Bounding the singlet–triplet gap

Example 1: dimethylphosphine with its C3–H8, C3–H9 and C3–H10 bonds stretched to 2.30 Å, in 6-31G

Dimethylphosphine (C₂H₇P, SMILES CPC, with its heavy atoms numbered from the left), with its C3–H8, C3–H9 and C3–H10 bonds stretched from 1.09 to 2.30 Å. Its nuclei are fixed at these points, in Å:
C1 −0.016 0.514 −1.43
P 0.11 −0.692 −0.029
C3 −0.016 0.511 1.375
H4 −0.836 1.215 −1.282
H5 −0.167 −0.035 −2.357
H6 0.921 1.065 −1.506
H7 −1.251 −1.032 −0.029
H8 −0.337 −0.654 3.332
H9 −1.748 1.992 1.066
H10 1.962 1.673 1.538
We keep 20 electrons in 38 localized RHF/6-31G orbitals, and freeze 14 core electrons. Filled in Hartree–Fock: 1 = σ(C1–P), 2 = σ(C1–H4), 3 = σ(C1–H5), 4 = σ(C1–H6), 5 = sp(P), 6 = σ(P–C3), 7 = σ(P–H7), 8 = s(C3), 9 = σ(H8–C3–H9), 10 = σ(H8–C3–H10). Empty: 11 = σ*(C1–P), 12 = σ*(C1–H4), 13 = σ*(C1–H5), 14 = σ*(C1–H6), 15 = σ*(P–C3), 16 = σ*(P–H7), 17 = σ*(C3–H8), 18 = sp(C3) − s(H8) − s(H9) − s(H10), 19 = σ*(C3–H10). Outer (empty, and beyond the valence shells): 20–23 = s, px, py, pz on C1; 24–27 = s, px, py, pz on P; 28–31 = s, px, py, pz on C3; 32 = s on H4; 33 = s on H5; 34 = s on H6; 35 = s on H7; 36 = s on H8; 37 = s on H9; 38 = s on H10.

H is the Hamiltonian in these orbitals, defined by its integrals rounded to doubles, and E(singlet) and E(triplet) are its lowest energies at those spins, in this finite basis and not the continuum. Energies are in millihartree, measured from the Hartree–Fock energy, rounded to −419.86252 hartree. Hartree–Fock means the solution that our iterations reach, which need not be the lowest. Bounds are proved, rounding errors included, and other numbers are only computed. The bounds on each energy are rounded outwards, and their sums and differences come from the printed numbers. A solve can stop short of its optimum, usually by under 0.1 millihartree, so two solves of the same program can differ slightly. We want D = E(triplet) − E(singlet).

On the diagonal of the Fock matrix, the highest occupied orbitals are σ(H8–C3–H9) at −342, σ(H8–C3–H10) at −346 and sp(P) at −508, and the lowest empty ones are sp(C3) − s(H8) − s(H9) − s(H10) at −13, σ*(C3–H8) at 86 and σ*(C3–H10) at 88. For E(triplet), the part of Hartree–Fock below is played by a low determinant that we get from it by removing 9↓ and adding 18↑.

A lower bound L comes from a semidefinite program that writes H − L as a sum of squares, plus terms that vanish at this electron number and spin. The P, Q and G conditions supply the squares O†O in which O is a sum of terms a_p a_q (P), of terms a†_p a†_q (Q), or of terms a†_p a_q and a constant (G). The T2′ condition supplies (C + u)†(C + u) + (C + v)(C + v)†, whose three-body parts cancel. Here C is a sum of cubic terms a†_p a_q a_r, and u and v are sums of single annihilators. For a singlet we use the doublet part of T2′, in which C has spin ½, and otherwise its terms that change S_z by ½, in the state with S_z = S. The dual program minimizes the energy over one- and two-electron density matrices that give the vanishing terms a zero mean and no allowed square a negative one. No real state need have these relaxed density matrices. A square's mean is a quadratic form in its coefficients, so each condition says that this form's matrix has no negative eigenvalue. To write it, we normal-order the terms with respect to Hartree–Fock, and count distinct products of spin-orbital operators as orthonormal.

Upper bounds come from selected-CI trial states. For each energy we try two or more choices of orbitals and starting point, suggested by a rough solve with T2′ in full, and keep the most promising.

Errors don't cancel when we bound each energy separately: a lower bound on D needs lower bounds on the energies that it adds and upper bounds on those that it subtracts. We first compute a series of bounds on each energy, from cheap to costly. To see which of them matter for D, we then start from the cheapest and bring in the others one at a time. Each step goes where the slack is, as judged from the bounds already in use. We estimate each energy as its trial state's plus the second-order perturbation correction, and a bound's slack as its distance from that estimate. If a lower bound passes the estimate, we measure the slack from that bound instead. Where a second-order correction has too many terms to sum, we estimate it from a random sample of them. Until the sign of D is proved, we aim to prove the sign of its present estimate. A lower bound is raised by allowing T2′ on more index triples pqr, with any u and v. Occupied means filled or half filled in Hartree–Fock, and outer orbitals are the empty ones beyond the valence shells. We give the lowest eigenvalue of that T2′ matrix at the previous lower bound's relaxed density matrices, in thousandths. A negative eigenvalue is a violation, and any above −0.05 is shown as 0.

We start with the smallest trial states, and the lower bounds from P, Q and G alone:
energy | determinants | in | upper bound | correction | estimate | lower bound
E(singlet) | 3,000 | localized orbitals | −342.28 | −105.88 | −448.16 | −606.45
E(triplet) | 2,000 | atom-centred orbitals | −258.09 | −173.56 | −431.65 | −578.55
So D ≥ −578.55 + 342.28 = −236.27 and D ≤ −258.09 + 606.45 = 348.36, and we estimate D ≈ 16.51.

Step 1, aiming to prove D > 0. The slack that we can reduce is 105.88 above E(singlet) and 146.90 below E(triplet).
We take the next lower bound on E(triplet), which allows T2′ on the 4598 triples with q and r occupied, where the lowest eigenvalue is −52.2. Then E(triplet) ≥ −542.55, which gains 36.00.
So D ≥ −542.55 + 342.28 = −200.27.

Step 2, aiming to prove D > 0. The slack that we can reduce is 105.88 above E(singlet) and 110.90 below E(triplet).
We take the next lower bound on E(triplet), which allows T2′ on the 35189 triples with at least one index occupied, where the lowest eigenvalue is −78.8. Then E(triplet) ≥ −462.80, which gains 79.75.
So D ≥ −462.80 + 342.28 = −120.52.

Step 3, aiming to prove D > 0. The slack that we can reduce is 105.88 above E(singlet) and 31.15 below E(triplet).
We take the next trial state for E(singlet), of about 60,000 determinants. Then E(singlet) ≤ −411.41, which gains 69.13, and the correction of −45.02 makes the estimate −456.43.
So D ≥ −462.80 + 411.41 = −51.39.

Step 4, aiming to prove D > 0. The slack that we can reduce is 45.02 above E(singlet) and 31.15 below E(triplet).
We take the next trial state for E(singlet), of about 600,000 determinants. Then E(singlet) ≤ −441.07, which gains 29.66, and the correction of −24.05 makes the estimate −465.12.
So D ≥ −462.80 + 441.07 = −21.73.

Step 5, aiming to prove D > 0. The slack that we can reduce is 24.05 above E(singlet) and 31.15 below E(triplet).
We take the next lower bound on E(triplet), which allows T2′ on all 54872 triples, where the lowest eigenvalue is −5.4. Then E(triplet) ≥ −455.42, which gains 7.38.
So D ≥ −455.42 + 441.07 = −14.35.

Step 6, aiming to prove D > 0. The slack that we can reduce is 24.05 above E(singlet).
We take the next trial state for E(singlet), of about 2 million determinants. Then E(singlet) ≤ −451.79, which gains 10.72, and the correction of −20.80 makes the estimate −472.59.
So D ≥ −455.42 + 451.79 = −3.63.

We have no more bounds that could help to prove D > 0. We narrow the interval from its other side.

Step 7. The slack that we can reduce is 133.86 below E(singlet) and 173.56 above E(triplet).
We take the next trial state for E(triplet), of about 10,000 determinants. Then E(triplet) ≤ −316.87, which gains 58.78, and the correction of −98.06 makes the estimate −414.93.
So D ≤ −316.87 + 606.45 = 289.58.

Step 8. The slack that we can reduce is 133.86 below E(singlet) and 98.06 above E(triplet).
We take the next lower bound on E(singlet), which allows T2′ on the 3800 triples with q and r occupied, where the lowest eigenvalue is −47.6. Then E(singlet) ≥ −574.23, which gains 32.22.
So D ≤ −316.87 + 574.23 = 257.36.

Step 9. The slack that we can reduce is 101.64 below E(singlet) and 98.06 above E(triplet).
We take the next lower bound on E(singlet), which allows T2′ on the 32920 triples with at least one index occupied, where the lowest eigenvalue is −82.3. Then E(singlet) ≥ −494.20, which gains 80.03.
So D ≤ −316.87 + 494.20 = 177.33.

Step 10. The slack that we can reduce is 21.61 below E(singlet) and 98.06 above E(triplet).
We take the next trial state for E(triplet), of about 200,000 determinants. Then E(triplet) ≤ −388.79, which gains 71.92, and the correction of −55.08 makes the estimate −443.87.
So D ≤ −388.79 + 494.20 = 105.41.

Step 11. The slack that we can reduce is 21.61 below E(singlet) and 55.08 above E(triplet).
We take the next trial state for E(triplet), of about 1.8 million determinants. Then E(triplet) ≤ −415.80, which gains 27.01, and the correction of −21.49 makes the estimate −437.29.
So D ≤ −415.80 + 494.20 = 78.40.

Step 12. The slack that we can reduce is 21.61 below E(singlet).
We take the next lower bound on E(singlet), which allows T2′ on all 54872 triples, where the lowest eigenvalue is −8.9. Then E(singlet) ≥ −484.08, which gains 10.12.
So D ≤ −415.80 + 484.08 = 68.28.

In the end −3.63 ≤ D ≤ 68.28, which is about −0.10 to 1.86 eV, and its sign stays unproved. The estimated slack that remains is 29.62 in the lower bounds and 42.29 in the upper bounds.

From the best trial state for E(singlet) to that for E(triplet), the occupations that change most are σ(H8–C3–H9) by −0.57, sp(C3) − s(H8) − s(H9) − s(H10) by +0.49 and σ(H8–C3–H10) by −0.08.

Example 2: [NC···H···NH₂]⁻ with H1 1.10 Å from C and 1.71 Å from N4, in 6-31G

The definitions and methods carry over from above, with every symbol now referring to this example.

The reacting complex [NC···H···NH₂]⁻, with H1 1.10 Å from C and 1.71 Å from N4, in a straight line. Its nuclei are fixed at these points, in Å:
H1 0.271 −0.053 0
C −0.829 −0.02 0
N3 −1.966 0.014 0
N4 1.98 −0.103 0
H5 2.302 0.4 −0.817
H6 2.302 0.4 0.817
We keep 18 electrons in 30 localized RHF/6-31G orbitals, and freeze 6 core electrons. Filled in Hartree–Fock: 1 = σ(H1–C), 2 = σ(C–N3), 3 = πz(C–N3), 4 = π(C–N3), 5 = sp(N3), 6 = sp(N4), 7 = p(N4), 8 = σ(N4–H5), 9 = σ(N4–H6). Empty: 10 = σ*(H1–C), 11 = σ*(C–N3), 12 = πz*(C–N3), 13 = π*(C–N3), 14 = σ*(N4–H5), 15 = σ*(N4–H6). Outer (empty, and beyond the valence shells): 16 = s on H1; 17–20 = s, px, py, pz on C; 21–24 = s, px, py, pz on N3; 25–28 = s, px, py, pz on N4; 29 = s on H5; 30 = s on H6.

Energies are in millihartree, measured from the Hartree–Fock energy, rounded to −148.35458 hartree. We want D = E(triplet) − E(singlet).

On the diagonal of the Fock matrix, the highest occupied orbitals are p(N4) at −89, πz(C–N3) at −297 and π(C–N3) at −297, and the lowest empty ones are πz*(C–N3) at 487, π*(C–N3) at 487 and σ*(N4–H5) at 898. For E(triplet), the part of Hartree–Fock below is played by a low determinant that we get from it by removing 3↓ and adding 12↑.

We start with the smallest trial states, and the lower bounds from P, Q and G alone:
energy | determinants | in | upper bound | correction | estimate | lower bound
E(singlet) | 999 | localized orbitals | −272.60 | −63.60 | −336.20 | −430.83
E(triplet) | 3,000 | localized orbitals | −64.37 | −75.82 | −140.19 | −275.76
So D ≥ −275.76 + 272.60 = −3.16 and D ≤ −64.37 + 430.83 = 366.46, and we estimate D ≈ 196.01.

Step 1, aiming to prove D > 0. The slack that we can reduce is 63.60 above E(singlet) and 135.57 below E(triplet).
We take the next lower bound on E(triplet), which allows T2′ on the 7000 triples with at least two indices occupied, where the lowest eigenvalue is −45.6. Then E(triplet) ≥ −233.78, which gains 41.98.
So D ≥ −233.78 + 272.60 = 38.82.

That proves that the singlet lies below the triplet. We go on to narrow the interval.

Step 2. The slack that we can reduce is 94.63 below E(singlet), 63.60 above E(singlet), 93.59 below E(triplet) and 75.82 above E(triplet).
We take the next lower bound on E(singlet), which allows T2′ on the 5832 triples with at least two indices occupied, where the lowest eigenvalue is −28.4. Then E(singlet) ≥ −389.74, which gains 41.09.
So D ≤ −64.37 + 389.74 = 325.37.

Step 3. The slack that we can reduce is 53.54 below E(singlet), 63.60 above E(singlet), 93.59 below E(triplet) and 75.82 above E(triplet).
We take the next lower bound on E(triplet), which allows T2′ on the 15000 triples with q or r occupied, where the lowest eigenvalue is −13.1. Then E(triplet) ≥ −190.94, which gains 42.84.
So D ≥ −190.94 + 272.60 = 81.66.

Step 4. The slack that we can reduce is 53.54 below E(singlet), 63.60 above E(singlet), 50.75 below E(triplet) and 75.82 above E(triplet).
We take the next trial state for E(triplet), of about 30,000 determinants. Then E(triplet) ≤ −125.05, which gains 60.68, and the correction of −29.94 makes the estimate −154.99.
So D ≤ −125.05 + 389.74 = 264.69.

Step 5. The slack that we can reduce is 53.54 below E(singlet), 63.60 above E(singlet), 35.95 below E(triplet) and 29.94 above E(triplet).
We take the next trial state for E(singlet), of about 5,000 determinants. Then E(singlet) ≤ −312.45, which gains 39.85, and the correction of −28.88 makes the estimate −341.33.
So D ≥ −190.94 + 312.45 = 121.51.

Step 6. The slack that we can reduce is 48.41 below E(singlet), 28.88 above E(singlet), 35.95 below E(triplet) and 29.94 above E(triplet).
We take the next lower bound on E(singlet), which allows T2′ on the 13770 triples with q or r occupied, where the lowest eigenvalue is −6.9. Then E(singlet) ≥ −360.12, which gains 29.62.
So D ≤ −125.05 + 360.12 = 235.07.

Step 7. The slack that we can reduce is 18.79 below E(singlet), 28.88 above E(singlet), 35.95 below E(triplet) and 29.94 above E(triplet).
We take the next lower bound on E(triplet), which allows T2′ on all 27000 triples, where the lowest eigenvalue is −11.4. Then E(triplet) ≥ −173.46, which gains 17.48.
So D ≥ −173.46 + 312.45 = 138.99.

Step 8. The slack that we can reduce is 18.79 below E(singlet), 28.88 above E(singlet) and 29.94 above E(triplet).
We take the next trial state for E(triplet), of about 600,000 determinants. Then E(triplet) ≤ −151.33, which gains 26.28, and the correction of −10.87 makes the estimate −162.20.
So D ≤ −151.33 + 360.12 = 208.79.

Step 9. The slack that we can reduce is 18.79 below E(singlet), 28.88 above E(singlet) and 10.87 above E(triplet).
We take the next trial state for E(singlet), of about 25,000 determinants. Then E(singlet) ≤ −326.02, which gains 13.57, and the correction of −16.36 makes the estimate −342.38.
So D ≥ −173.46 + 326.02 = 152.56.

Step 10. The slack that we can reduce is 17.74 below E(singlet), 16.36 above E(singlet) and 10.87 above E(triplet).
We take the next lower bound on E(singlet), which allows T2′ on all 27000 triples, where the lowest eigenvalue is −4.7. Then E(singlet) ≥ −346.26, which gains 13.86.
So D ≤ −151.33 + 346.26 = 194.93.

Step 11. The slack that we can reduce is 16.36 above E(singlet) and 10.87 above E(triplet).
We take the next trial state for E(singlet), of about 500,000 determinants. Then E(singlet) ≤ −338.46, which gains 12.44, and the correction of −4.98 makes the estimate −343.44.
So D ≥ −173.46 + 338.46 = 165.00.

Step 12. The slack that we can reduce is 4.98 above E(singlet) and 10.87 above E(triplet).
We take the next trial state for E(triplet), of about 2.7 million determinants. Then E(triplet) ≤ −157.33, which gains 6.00, and the correction of −5.13 makes the estimate −162.46.
So D ≤ −157.33 + 346.26 = 188.93.

Step 13. The slack that we can reduce is 4.98 above E(singlet).
We take the next trial state for E(singlet), of about 2.5 million determinants. Then E(singlet) ≤ −341.42, which gains 2.96, and the correction of −2.24 makes the estimate −343.66.
So D ≥ −173.46 + 341.42 = 167.96.

In the end 167.96 ≤ D ≤ 188.93, which is about 4.57 to 5.14 eV. The estimated slack that remains is 13.60 in the lower bounds and 7.37 in the upper bounds.

From the best trial state for E(singlet) to that for E(triplet), the occupations that change most are p(N4) by −0.97, σ*(N4–H5) by +0.35, σ*(N4–H6) by +0.35, outer s(H5) by +0.12 and outer s(H6) by +0.12.

Example 3: aminocarbene with its C–N bond stretched to 2.15 Å, in 6-31G*

The definitions and methods carry over from above, with every symbol now referring to this example.

Aminocarbene (CH₃N, SMILES [CH]N), with its C–N bond stretched from 1.30 to 2.15 Å. Its nuclei are fixed at these points, in Å:
C 0.27 −1.228 0
N −0.09 0.892 0
H3 −0.697 −1.772 0
H4 −0.997 1.373 0
H5 0.706 1.519 0
We keep 12 electrons in 32 localized RHF/6-31G* orbitals, and freeze 4 core electrons. Filled in Hartree–Fock: 1 = sp(C), 2 = σ(C–N), 3 = σ(C–H3), 4 = pz(N), 5 = σ(N–H4), 6 = σ(N–H5). Empty: 7 = pz(C), 8 = σ*(C–N), 9 = σ*(C–H3), 10 = σ*(N–H4), 11 = σ*(N–H5). Outer (empty, and beyond the valence shells): 12–20 = s, px, py, pz, dxy, dyz, dz², dxz, dx²−y² on C; 21–29 = s, px, py, pz, dxy, dyz, dz², dxz, dx²−y² on N; 30 = s on H3; 31 = s on H4; 32 = s on H5.

Energies are in millihartree, measured from the Hartree–Fock energy, rounded to −93.76619 hartree. We want D = E(triplet) − E(singlet).

On the diagonal of the Fock matrix, the highest occupied orbitals are pz(N) at −347, sp(C) at −572 and σ(C–N) at −673, and the lowest empty ones are pz(C) at 69, σ*(C–N) at 153 and σ*(C–H3) at 527. For E(triplet), the part of Hartree–Fock below is played by a low determinant that we get from it by removing 1↓ and adding 7↑.

We start with the smallest trial states, and the lower bounds from P, Q and G alone:
energy | determinants | in | upper bound | correction | estimate | lower bound
E(singlet) | 3,000 | localized orbitals | −286.11 | −47.41 | −333.52 | −443.83
E(triplet) | 998 | localized orbitals | −205.69 | −96.15 | −301.84 | −405.22
So D ≥ −405.22 + 286.11 = −119.11 and D ≤ −205.69 + 443.83 = 238.14, and we estimate D ≈ 31.68.

Step 1, aiming to prove D > 0. The slack that we can reduce is 47.41 above E(singlet) and 103.38 below E(triplet).
We take the next lower bound on E(triplet), which allows T2′ on the 4018 triples with at least two indices occupied, where the lowest eigenvalue is −25.7. Then E(triplet) ≥ −369.55, which gains 35.67.
So D ≥ −369.55 + 286.11 = −83.44.

Step 2, aiming to prove D > 0. The slack that we can reduce is 47.41 above E(singlet) and 67.71 below E(triplet).
We take the next lower bound on E(triplet), which allows T2′ on the 17143 triples with at least one index occupied, where the lowest eigenvalue is −23.0. Then E(triplet) ≥ −325.79, which gains 43.76.
So D ≥ −325.79 + 286.11 = −39.68.

Step 3, aiming to prove D > 0. The slack that we can reduce is 47.41 above E(singlet) and 23.95 below E(triplet).
We take the next trial state for E(singlet), of about 15,000 determinants. Then E(singlet) ≤ −313.29, which gains 27.18, and the correction of −26.68 makes the estimate −339.97.
So D ≥ −325.79 + 313.29 = −12.50.

Step 4, aiming to prove D > 0. The slack that we can reduce is 26.68 above E(singlet) and 23.95 below E(triplet).
We take the next trial state for E(singlet), of about 75,000 determinants. Then E(singlet) ≤ −330.05, which gains 16.76, and the correction of −15.56 makes the estimate −345.61.
So D ≥ −325.79 + 330.05 = 4.26.

That proves that the singlet lies below the triplet. We go on to narrow the interval.

Step 5. The slack that we can reduce is 98.22 below E(singlet), 15.56 above E(singlet), 23.95 below E(triplet) and 96.15 above E(triplet).
We take the next lower bound on E(singlet), which allows T2′ on the 3024 triples with at least two indices occupied, where the lowest eigenvalue is −23.5. Then E(singlet) ≥ −416.64, which gains 27.19.
So D ≤ −205.69 + 416.64 = 210.95.

Step 6. The slack that we can reduce is 71.03 below E(singlet), 15.56 above E(singlet), 23.95 below E(triplet) and 96.15 above E(triplet).
We take the next trial state for E(triplet), of about 10,000 determinants. Then E(triplet) ≤ −275.66, which gains 69.97, and the correction of −31.73 makes the estimate −307.39.
So D ≤ −275.66 + 416.64 = 140.98.

Step 7. The slack that we can reduce is 71.03 below E(singlet), 15.56 above E(singlet), 18.40 below E(triplet) and 31.73 above E(triplet).
We take the next lower bound on E(singlet), which allows T2′ on the 15192 triples with at least one index occupied, where the lowest eigenvalue is −26.5. Then E(singlet) ≥ −363.67, which gains 52.97.
So D ≤ −275.66 + 363.67 = 88.01.

Step 8. The slack that we can reduce is 18.06 below E(singlet), 15.56 above E(singlet), 18.40 below E(triplet) and 31.73 above E(triplet).
We take the next trial state for E(triplet), of about 100,000 determinants. Then E(triplet) ≤ −300.40, which gains 24.74, and the correction of −10.36 makes the estimate −310.76.
So D ≤ −300.40 + 363.67 = 63.27.

Step 9. The slack that we can reduce is 18.06 below E(singlet), 15.56 above E(singlet), 15.03 below E(triplet) and 10.36 above E(triplet).
We take the next lower bound on E(singlet), which allows T2′ on all 32768 triples, where the lowest eigenvalue is −3.1. Then E(singlet) ≥ −355.05, which gains 8.62.
So D ≤ −300.40 + 355.05 = 54.65.

Step 10. The slack that we can reduce is 15.56 above E(singlet), 15.03 below E(triplet) and 10.36 above E(triplet).
We take the next trial state for E(singlet), of about 750,000 determinants. Then E(singlet) ≤ −342.02, which gains 11.97, and the correction of −4.91 makes the estimate −346.93.
So D ≥ −325.79 + 342.02 = 16.23.

Step 11. The slack that we can reduce is 4.91 above E(singlet), 15.03 below E(triplet) and 10.36 above E(triplet).
We take the next lower bound on E(triplet), which allows T2′ on all 32768 triples, where the lowest eigenvalue is −2.0. Then E(triplet) ≥ −320.83, which gains 4.96.
So D ≥ −320.83 + 342.02 = 21.19.

Step 12. The slack that we can reduce is 4.91 above E(singlet) and 10.36 above E(triplet).
We take the next trial state for E(triplet), of about 1.8 million determinants. Then E(triplet) ≤ −311.33, which gains 10.93, and the correction of −2.81 makes the estimate −314.14.
So D ≤ −311.33 + 355.05 = 43.72.

Step 13. The slack that we can reduce is 4.91 above E(singlet).
We take the next trial state for E(singlet), of about 2 million determinants. Then E(singlet) ≤ −344.64, which gains 2.62, and the correction of −3.07 makes the estimate −347.71.
So D ≥ −320.83 + 344.64 = 23.81.

In the end 23.81 ≤ D ≤ 43.72, which is about 0.65 to 1.19 eV. The estimated slack that remains is 14.03 in the lower bounds and 5.88 in the upper bounds.

From the best trial state for E(singlet) to that for E(triplet), the occupations that change most are pz(N) by −0.65 and pz(C) by +0.62.

Example 4: disilane with its Si2–H6, Si2–H7 and Si2–H8 bonds stretched to 3.05 Å, in 6-31G

The definitions and methods carry over from above, with every symbol now referring to this example.

Disilane (H₆Si₂, SMILES [SiH3][SiH3], with its heavy atoms numbered from the left), with its Si2–H6, Si2–H7 and Si2–H8 bonds stretched from 1.47 to 3.05 Å. Its nuclei are fixed at these points, in Å:
Si1 0 1.206 0
Si2 0 −1.099 0
H3 0.677 1.767 −1.173
H4 −1.354 1.767 0
H5 0.677 1.767 1.173
H6 −1.409 −2.267 −2.44
H7 −1.409 −2.267 2.44
H8 2.818 −2.267 0
We keep 14 electrons in 28 localized RHF/6-31G orbitals, and freeze 20 core electrons. Filled in Hartree–Fock: 1 = σ(Si1–Si2), 2 = σ(Si1–H3), 3 = σ(Si1–H4), 4 = σ(Si1–H5), 5 = s(Si2), 6 = σ(H6–Si2–H7), 7 = σ(H7–Si2–H8). Empty: 8 = σ*(Si1–Si2), 9 = σ*(Si1–H3), 10 = σ*(Si1–H4), 11 = σ*(Si1–H5), 12 = sp(Si2) − s(H6) − s(H7) − s(H8), 13 = σ*(H6–Si2–H8), 14 = σ*(Si2–H7). Outer (empty, and beyond the valence shells): 15–18 = s, px, py, pz on Si1; 19–22 = s, px, py, pz on Si2; 23 = s on H3; 24 = s on H4; 25 = s on H5; 26 = s on H6; 27 = s on H7; 28 = s on H8.

Energies are in millihartree, measured from the Hartree–Fock energy, rounded to −580.71770 hartree. We want D = E(triplet) − E(singlet).

On the diagonal of the Fock matrix, the highest occupied orbitals are σ(H6–Si2–H7) at −309, σ(H7–Si2–H8) at −309 and σ(Si1–Si2) at −508, and the lowest empty ones are sp(Si2) − s(H6) − s(H7) − s(H8) at −70, σ*(H6–Si2–H8) at 20 and σ*(Si2–H7) at 20. For E(triplet), the part of Hartree–Fock below is played by a low determinant that we get from it by removing 7↓ and adding 12↑.

We start with the smallest trial states, and the lower bounds from P, Q and G alone:
energy | determinants | in | upper bound | correction | estimate | lower bound
E(singlet) | 999 | localized orbitals | −249.07 | −67.17 | −316.24 | −411.20
E(triplet) | 2,000 | natural orbitals | −267.46 | −61.50 | −328.96 | −397.64
So D ≥ −397.64 + 249.07 = −148.57 and D ≤ −267.46 + 411.20 = 143.74, and we estimate D ≈ −12.72.

Step 1, aiming to prove D < 0. The slack that we can reduce is 94.96 below E(singlet) and 61.50 above E(triplet).
We take the next lower bound on E(singlet), which allows T2′ on the 1372 triples with q and r occupied, where the lowest eigenvalue is −30.6. Then E(singlet) ≥ −399.73, which gains 11.47.
So D ≤ −267.46 + 399.73 = 132.27.

Step 2, aiming to prove D < 0. The slack that we can reduce is 83.49 below E(singlet) and 61.50 above E(triplet).
We take the next lower bound on E(singlet), which allows T2′ on the 10976 triples with at most one outer index, where the lowest eigenvalue is −98.0. Then E(singlet) ≥ −355.59, which gains 44.14.
So D ≤ −267.46 + 355.59 = 88.13.

Step 3, aiming to prove D < 0. The slack that we can reduce is 39.35 below E(singlet) and 61.50 above E(triplet).
We take the next trial state for E(triplet), of about 20,000 determinants. Then E(triplet) ≤ −305.86, which gains 38.40, and the correction of −24.33 makes the estimate −330.19.
So D ≤ −305.86 + 355.59 = 49.73.

Step 4, aiming to prove D < 0. The slack that we can reduce is 39.35 below E(singlet) and 24.33 above E(triplet).
We take the next lower bound on E(singlet), which allows T2′ on all 21952 triples, where the lowest eigenvalue is −3.2. Then E(singlet) ≥ −349.85, which gains 5.74.
So D ≤ −305.86 + 349.85 = 43.99.

Step 5, aiming to prove D < 0. The slack that we can reduce is 24.33 above E(triplet).
We take the next trial state for E(triplet), of about 400,000 determinants. Then E(triplet) ≤ −325.82, which gains 19.96, and the correction of −5.40 makes the estimate −331.22.
So D ≤ −325.82 + 349.85 = 24.03.

Step 6, aiming to prove D < 0. The slack that we can reduce is 5.40 above E(triplet).
We take the next trial state for E(triplet), of about 1.9 million determinants. Then E(triplet) ≤ −329.51, which gains 3.69, and the correction of −2.42 makes the estimate −331.93.
So D ≤ −329.51 + 349.85 = 20.34.

We have no more bounds that could help to prove D < 0. We narrow the interval from its other side.

Step 7. The slack that we can reduce is 67.17 above E(singlet) and 65.71 below E(triplet).
We take the next trial state for E(singlet), of about 20,000 determinants. Then E(singlet) ≤ −310.34, which gains 61.27, and the correction of −24.83 makes the estimate −335.17.
So D ≥ −397.64 + 310.34 = −87.30.

We now estimate D ≈ 3.24.

Step 8, aiming to prove D > 0. The slack that we can reduce is 24.83 above E(singlet) and 65.71 below E(triplet).
We take the next lower bound on E(triplet), which allows T2′ on the 1792 triples with q and r occupied, where the lowest eigenvalue is −33.5. Then E(triplet) ≥ −381.80, which gains 15.84.
So D ≥ −381.80 + 310.34 = −71.46.

Step 9, aiming to prove D > 0. The slack that we can reduce is 24.83 above E(singlet) and 49.87 below E(triplet).
We take the next lower bound on E(triplet), which allows T2′ on the 10976 triples with at most one outer index, where the lowest eigenvalue is −73.4. Then E(triplet) ≥ −344.84, which gains 36.96.
So D ≥ −344.84 + 310.34 = −34.50.

Step 10, aiming to prove D > 0. The slack that we can reduce is 24.83 above E(singlet) and 12.91 below E(triplet).
We take the next trial state for E(singlet), of about 200,000 determinants. Then E(singlet) ≤ −329.45, which gains 19.11, and the correction of −9.97 makes the estimate −339.42.
So D ≥ −344.84 + 329.45 = −15.39.

Step 11, aiming to prove D > 0. The slack that we can reduce is 9.97 above E(singlet) and 12.91 below E(triplet).
We take the next lower bound on E(triplet), which allows T2′ on all 21952 triples, where the lowest eigenvalue is −3.9. Then E(triplet) ≥ −338.77, which gains 6.07.
So D ≥ −338.77 + 329.45 = −9.32.

Step 12, aiming to prove D > 0. The slack that we can reduce is 9.97 above E(singlet).
We take the next trial state for E(singlet), of about 1 million determinants. Then E(singlet) ≤ −337.15, which gains 7.70, and the correction of −4.93 makes the estimate −342.08.
So D ≥ −338.77 + 337.15 = −1.62.

Step 13, aiming to prove D > 0. The slack that we can reduce is 4.93 above E(singlet).
We take the next trial state for E(singlet), of about 1.6 million determinants. Then E(singlet) ≤ −338.73, which gains 1.58, and the correction of −3.82 makes the estimate −342.55.
So D ≥ −338.77 + 338.73 = −0.04.

In the end −0.04 ≤ D ≤ 20.34, which is about 0.00 to 0.55 eV, and its sign stays unproved. The estimated slack that remains is 14.14 in the lower bounds and 6.24 in the upper bounds.

From the best trial state for E(singlet) to that for E(triplet), the occupations that change most are σ(H6–Si2–H7) by −0.46 and sp(Si2) − s(H6) − s(H7) − s(H8) by +0.30.